A one-dimensional mixture of three Bose gases with contact repulsion

Spinless particles fill an infinite line, with ħ = 1, total density 1 and pair potentials λc δ(x − x′). We bound the ground-state energy per particle, E, at λ = 0.02, 0.2, 0.5 and 10.

Species | Density | Mass | c with A | c with B | c with C
A (boson) | 0.1 | 1 | 5 | 2 | 3
B (boson) | 0.1 | 1 | 2 | 5 | 4
C (boson) | 0.8 | 1 | 3 | 4 | 4

Bounds on E and e(γ) are rounded outwards (lower ones down, upper ones up). Gaps come from the printed numbers.

A Lieb–Liniger gas of density n, inverse mass μ and coupling g has the energy density μn³e(γ)/2, with γ = g/(μn). Here e rises from γ at weak coupling to π²/3, and is enclosed from its integral equation, at the unrounded γ. The lowest state of any symmetry is bosonic, so this is a lower bound for any set of species that share μ and g. Split H into such pieces, where the μ's of those that hold a species add to at most its 1/mass, and the g's of those that hold a pair to at most its λc. The pieces' energies add to a lower bound.

λ | Piece | n | μ | g | γ | e(γ) ≥ | Energy
0.02 | ABC | 1 | 0.52 | 0.04 | 0.0769 | 0.06825 | 0.017745
0.02 | AC | 0.9 | 0.24 | 0.02 | 0.0926 | 0.08119 | 0.007103
0.02 | BC | 0.9 | 0.24 | 0.02 | 0.0926 | 0.08119 | 0.007103
0.02 | A | 0.1 | 0.24 | 0.04 | 1.67 | 0.9283 | 0.000111
0.02 | B | 0.1 | 0.24 | 0.04 | 1.67 | 0.9283 | 0.000111
So E ≥ 0.03217. Unused coupling: BC 0.02.
0.2 | ABC | 1 | 0.53 | 0.4 | 0.755 | 0.5127 | 0.13587
0.2 | AC | 0.9 | 0.23 | 0.2 | 0.966 | 0.6224 | 0.05218
0.2 | BC | 0.9 | 0.233 | 0.2 | 0.954 | 0.6162 | 0.05233
0.2 | A | 0.1 | 0.24 | 0.4 | 16.7 | 2.630 | 0.00032
0.2 | B | 0.1 | 0.237 | 0.4 | 16.9 | 2.637 | 0.00031
So E ≥ 0.2410. Unused coupling: BC 0.2.
0.5 | ABC | 1 | 0.53 | 1 | 1.89 | 1.010 | 0.2677
0.5 | AC | 0.9 | 0.22 | 0.46 | 2.32 | 1.157 | 0.0928
0.5 | BC | 0.9 | 0.25 | 0.538 | 2.39 | 1.178 | 0.1073
0.5 | A | 0.1 | 0.25 | 1.04 | 41.6 | 2.995 | 0.0004
0.5 | B | 0.1 | 0.22 | 0.962 | 43.7 | 3.009 | 0.0003
So E ≥ 0.468. Unused coupling: AC 0.04, BC 0.462, CC 0.002.
10 | ABC | 1 | 0.9 | 20 | 22.2 | 2.773 | 1.2479
10 | AC | 0.9 | 0.052 | 10 | 214 | 3.229 | 0.0612
10 | BC | 0.9 | 0.048 | 10 | 231 | 3.233 | 0.0566
10 | A | 0.1 | 0.048 | 20 | 4170 | 3.286 | 0.0001
10 | B | 0.1 | 0.052 | 20 | 3850 | 3.286 | 0.0001
So E ≥ 1.365. Unused coupling: BC 10.

From above, a group of species shares one Lieb–Liniger wavefunction, with μ averaged over its particles and g over its pairs. Groups that overlap are independent, and add the mean field λc n n′ for each two of their species.

λ | Group | n | μ | g | γ | e(γ) ≤ | Energy
0.02 | ABC | 1 | 1 | 0.0764 | 0.0764 | 0.06782 | 0.033910
So E ≤ 0.03391.
0.2 | ABC | 1 | 1 | 0.764 | 0.764 | 0.5179 | 0.25895
So E ≤ 0.2590.
0.5 | ABC | 1 | 1 | 1.91 | 1.91 | 1.019 | 0.5095
So E ≤ 0.510.
10 | ABC | 1 | 1 | 38.2 | 38.2 | 2.972 | 1.4860
So E ≤ 1.486.

Method | λ = 0.02 | λ = 0.2 | λ = 0.5 | λ = 10
E ≥, pieces of one species (0.02 s per λ) | 0.02296 | 0.1659 | 0.313 | 0.782
E ≥, pieces of up to two species (0.06 s) | 0.02915 | 0.2158 | 0.414 | 1.104
E ≥, pieces of up to three species (0.07 s) | 0.03217 | 0.2410 | 0.468 | 1.365
E ≤, all independent | 0.03458 | 0.2820 | 0.604 | 6.583
E ≤, one group | 0.03391 | 0.2590 | 0.510 | 1.486
E ≤, all apart | 0.03698 | 0.2784 | 0.541 | 1.499
E ≤, best grouping | 0.03391 | 0.2590 | 0.510 | 1.486
best gap/upper bound | 5.1% | 6.9% | 8.2% | 8.1%